Quantum free energy of scalar vibrations on the hyperoctagon lattice at T = 1/4

The infinite hyperoctagon lattice has sites A, B, C and D in each cell (r₁,r₂,r₃). The bonds are A–B, A–C(1,0,0), A–D(0,0,−1), B–C, B–D, C–D(0,1,0) and their translates, where a bare letter means cell 0. Each site has one displacement u, with mass 2 on A and 1 on B, C, D. Bonds have energy ½κ(u − u′)², with κ = 1 on every bond. With ħ and Boltzmann's constant 1, bound W, the excess of the quantum over the classical free energy per mode.

Bounds are rounded outwards (lower ones down, upper ones up), and the gaps between them come from the printed numbers.

W is the mean of g = T ln(sinh y/y), y = 2√x, over the eigenvalues x = ω² of D, the matrix of force constants with each row divided by the mass of its site. As a sum of T ln(1 + x/ν²) over Matsubara frequencies ν, g(x) has derivatives of alternating sign. The absolute entries of D map the site weights (1, 2, 2, 2) to (9/2, 11, 11, 11), at most 11/2 times as much, so x ≤ 11/2.

Site A has three springs to mass 1, so Dᵢᵢ = 3/2 and (D²)ᵢᵢ = (3/2)² + 3×1/2 = 15/4.
Each of the three sites B, C and D has one spring to mass 2 and two springs to mass 1, so Dᵢᵢ = 3 and (D²)ᵢᵢ = 3² + 1/2 + 2×1 = 23/2.

For k = 0, 1, …, the moments mₖ = ⟨xᵏ⟩ begin 1, 21/8, 153/16, 1269/32, 11217/64, 102861/128, 965625/256, 9211797/512. The means of (11/2 − x)xᵏ begin 23/8, 39/8, 207/16, 1371/32, 10263/64, 82923/128.

A Gauss, Radau or Lobatto rule replaces the spectrum by a few weighted nodes with the same moments up to order K, fixing none, one or both ends of x's range as nodes. The others are the roots of a polynomial that is orthogonal under the weight which vanishes at those ends. The rule integrates a Hermite interpolant of g, whose remainder has one sign, so rules with a node at 0 give lower bounds and the others upper bounds.
K = 1: Lobatto gives (23/44) g(0) + (21/44) g(11/2), so W ≥ 0.292.
   Gauss gives g(21/8), so W ≤ 0.343.
K = 2: Radau gives (19/68) g(0) + (49/68) g(51/14), so W ≥ 0.3213.
   Radau gives (529/700) g(39/23) + (171/700) g(11/2) ≈ 0.17920 + 0.14973, so W ≤ 0.3290.
K = 3: Lobatto gives (191/1012) g(0) + 0.64542 g(69/26) + (135/814) g(11/2) ≈ 0 + 0.223048 + 0.101651, so W ≥ 0.3246.
   Gauss, from the roots of 38x² − 207x + 180, gives 0.5301 g(1.086) + 0.4699 g(4.361) ≈ 0.0850 + 0.2413, so W ≤ 0.3263.
K = 4: Radau, from the roots of 18x² − 115x + 147, gives (23/196) g(0) + 0.50948 g(1.7669) + 0.37317 g(4.6220) ≈ 0 + 0.12516 + 0.20038, so W ≥ 0.32554.
   Radau, from the roots of 1146x² − 5129x + 3540, gives 0.4304 g(0.8526) + 0.4661 g(3.623) + 0.10353 g(11/2) ≈ 0.05541 + 0.20699 + 0.06346, so W ≤ 0.32586.
K = 5: Lobatto, from the roots of 118x² − 647x + 680, gives (131/1496) g(0) + 0.4491143 g(1.417422) + 0.3903021 g(4.065629) + (555/7601) g(11/2) ≈ 0 + 0.091149 + 0.189764 + 0.044753, so W ≥ 0.325666.
   Gauss, from the roots of 276x³ − 2232x² + 4807x − 2220, gives 0.32146 g(0.63365) + 0.388404 g(2.63392) + 0.290137 g(4.81939) ≈ 0.031469 + 0.133400 + 0.160870, so W ≤ 0.325739.
K = 6: Radau, from the roots of 740x³ − 6642x² + 17090x − 11323, gives 0.05566 g(0) + 0.35743988 g(1.0227823) + 0.3337366 g(3.053618) + 0.2531625 g(4.899275) ≈ 0 + 0.0542806 + 0.1292847 + 0.1421432, so W ≥ 0.325708.
   Radau, from the roots of 52400x³ − 381886x² + 725239x − 292140, gives 0.27695 g(0.55017) + 0.365291 g(2.26627) + 0.31392 g(4.4715) + 0.043835 g(11/2) ≈ 0.023756 + 0.110778 + 0.164323 + 0.026867, so W ≤ 0.325724.

Gaps are relative to the last row's midpoint, W ≈ 0.326.
K | W ≥ | W ≤ | gap/W
6 | 0.325708 | 0.325724 | 0.0049%
7 | 0.3257146 | 0.3257184 | 0.0012%
8 | 0.32571681 | 0.32571763 | 0.00025%
9 | 0.32571712 | 0.32571734 | 6.7×10⁻⁵%
These rules and 16 exact moments took 0.1 s. The Wigner–Kirkwood series begins 7/16 − 17/80 + 47/210 − 3739/12600 ≈ 0.1521, with growing terms from the second on. At K = 8, knowing only x ≤ 11 gives W ≤ 0.32571798, and having no ceiling W ≤ 0.32571840, which multiply the gap by 1.4 and 1.9.

Doubling the mass of every B changes the moments to 1, 9/4, 29/4, 27, 431/4, …, and K = 9 then gives 0.28620579 ≤ W′ ≤ 0.28620592. The reduced isotopic partition-function ratio r per B has ln r = 4(W − W′)/T, so 0.6321792 ≤ ln r ≤ 0.6321848, where Bigeleisen and Mayer's first-order formula gives 1.00.